A donor in a square quantum well in a strong magnetic field

A unit charge sits at the origin, and the electron is kept to 0 < z < 1 by hard walls, with no image forces. In effective atomic units the nonrelativistic electron has H = ½(p + A)² − 500 − 1/r, with A = 500(−y, x, 0), so B = 1000, and the lowest Landau level is at 0. In the 3D continuum, enclose E, the second level with L_z = 0.

Bounds, including those on constants and percentages, are rounded outwards (lower ones down, upper ones up), as are the least and greatest depths. Gaps and percentages come from the printed numbers.

Since 1/r ≤ 1/z, one-dimensional hydrogen gives E ≥ −1/8. Binding is measured from the empty well's second level, 2π² ≈ 19.739209.

The Landau level n costs 1000n. Let Vₙ(z) be the attraction's element between levels 0 and n. A unit charge at the origin has V₀ = √500·g, with ζ = √500·|z| and g = √π exp(ζ²) erfc ζ. That peaks at √(500π) ≤ 39.7, where (Vₙ/V₀)² = 1/4, 9/64 and 25/256 for n = 1, 2, 3, and falls as 1/|z| − 0.001/|z|³. On n ≥ 1, a computed matrix norm gives 1/r ≤ 1.61n√B, so the attraction and E use at most 1.61/√1000 + 19.740/1000 ≤ 0.071 of those levels' cost. Completing the square on them puts E between the second levels of the 1D wells V₀ and
  W = V₀ + Y/0.929,  Y = Σ Vₙχₙ over all n ≥ 1.
Freezing z gives χₙ = Vₙ/(1000n), and Schur's test allows the smoothed χₙ = (1000n + ½p_z²)⁻¹Vₙ, taken on the whole line. The table's Y is summed from unrounded Vₙ.
z | axial attraction | V₀ | V₁ | V₂ | frozen Y | smoothed Y
0 | ∞ | 39.6 | 19.8 | 15 | 0.69 | 0.35
0.01 | 100 | 31.3 | 12.2 | 7.8 | 0.20 | 0.16
0.02 | 50.0 | 25.5 | 7.86 | 4.2 | 0.075 | 0.076
0.04 | 25.0 | 18.2 | 3.61 | 1.4 | 0.014 | 0.019
0.08 | 12.5 | 11.1 | 1.06 | 0.23 | 0.0011 | 0.0018
0.2 | 5.00 | 4.88 | 0.109 | 0.0068 | 1.2e-5 | 1.4e-5
0.8 | 1.25 | 1.25 | 0.00194 | 8.9e-6 | 3.7e-9 | 3.8e-9

The nodes of u″ = −q²u, q² = 2(depth + ε), count the levels below ε. Take ε = 16.34 with the frozen W's greatest depth in each step, and ε = 17 with V₀'s least. Start from u(0) = 0, and carry q and u′/u unrounded.
z | greatest | q | final u′/u | least | q | final u′/u
0 to 0.04 | 40.4 | 10.7 | 23.5 | 18.1 | 8.38 | 24.1
0.04 to 0.07 | 18.2 | 8.31 | 12.4 | 12.3 | 7.66 | 12.8
0.07 to 0.1 | 12.4 | 7.58 | 7.73 | 9.18 | 7.24 | 8.08
0.1 to 0.12 | 9.22 | 7.15 | 5.80 | 7.83 | 7.05 | 6.09
0.12 to 0.14 | 7.86 | 6.96 | 4.32 | 6.81 | 6.90 | 4.57
0.14 to 0.17 | 6.84 | 6.81 | 2.57 | 5.68 | 6.73 | 2.80
0.17 to 0.2 | 5.7 | 6.64 | 1.14 | 4.86 | 6.61 | 1.36
0.2 to 0.23 | 4.89 | 6.52 | −0.142 | 4.26 | 6.52 | 0.0621
0.23 to 0.26 | 4.28 | 6.42 | −1.40 | 3.78 | 6.45 | −1.20
0.26 to 0.31 | 3.8 | 6.35 | −3.76 | 3.19 | 6.35 | −3.51
0.31 to 0.37 | 3.21 | 6.25 | −8.15 | 2.68 | 6.27 | −7.68
0.37 to 0.6 | 2.7 | 6.17 | 6.35 (after a node) | 1.66 | 6.11 | 6.78 (after a node)
0.6 to 0.68 | 1.67 | 6.00 | 2.08 | 1.46 | 6.08 | 2.25
0.68 to 0.79 | 1.48 | 5.97 | −1.99 | 1.26 | 6.04 | −1.93
0.79 to 1 | 1.27 | 5.93 | −5410 | 0.998 | 6.00 | 111000 (after a node)
With 1 and 2 nodes, 16.34 ≤ E ≤ 17.

With fine steps, and χ₁ to χ_N smoothed and used in the trial f(z)(|0⟩ + Σχₙ|n⟩):
N | lower | upper | gap/binding | seconds
0 | 16.71543 | 16.71585 | 0.014% | 0.1
1 | 16.71539 | 16.71581 | 0.014% | 0.1
Relative gaps use the electron's binding energy at the best upper bound, 3.023399. The adiabatic approximation, which keeps V₀ alone, has its level between 16.71561 and 16.71585. So the fine steps account for a gap of at most 0.0080%, and that approximation misses at most 0.014% of the binding. The binding energy is overstated 6.6 times by 1/r ≤ 1/z.

The adiabatic state has ⟨V₀⟩ ≈ 3.05, ⟨z⟩ ≈ 0.50 and √⟨z²⟩ ≈ 0.571 (uncertified), and rms distance from the axis √(2/1000) ≈ 0.0447.

Varying the lower wall's z at fixed width:
lower wall's z | lower | upper
0 | 16.71539 | 16.71581
−0.125 | 13.2318 | 13.2336
−0.25 | 12.0974 | 12.0990
−0.375 | 13.7357 | 13.7368
−0.5 | 15.02729 | 15.02800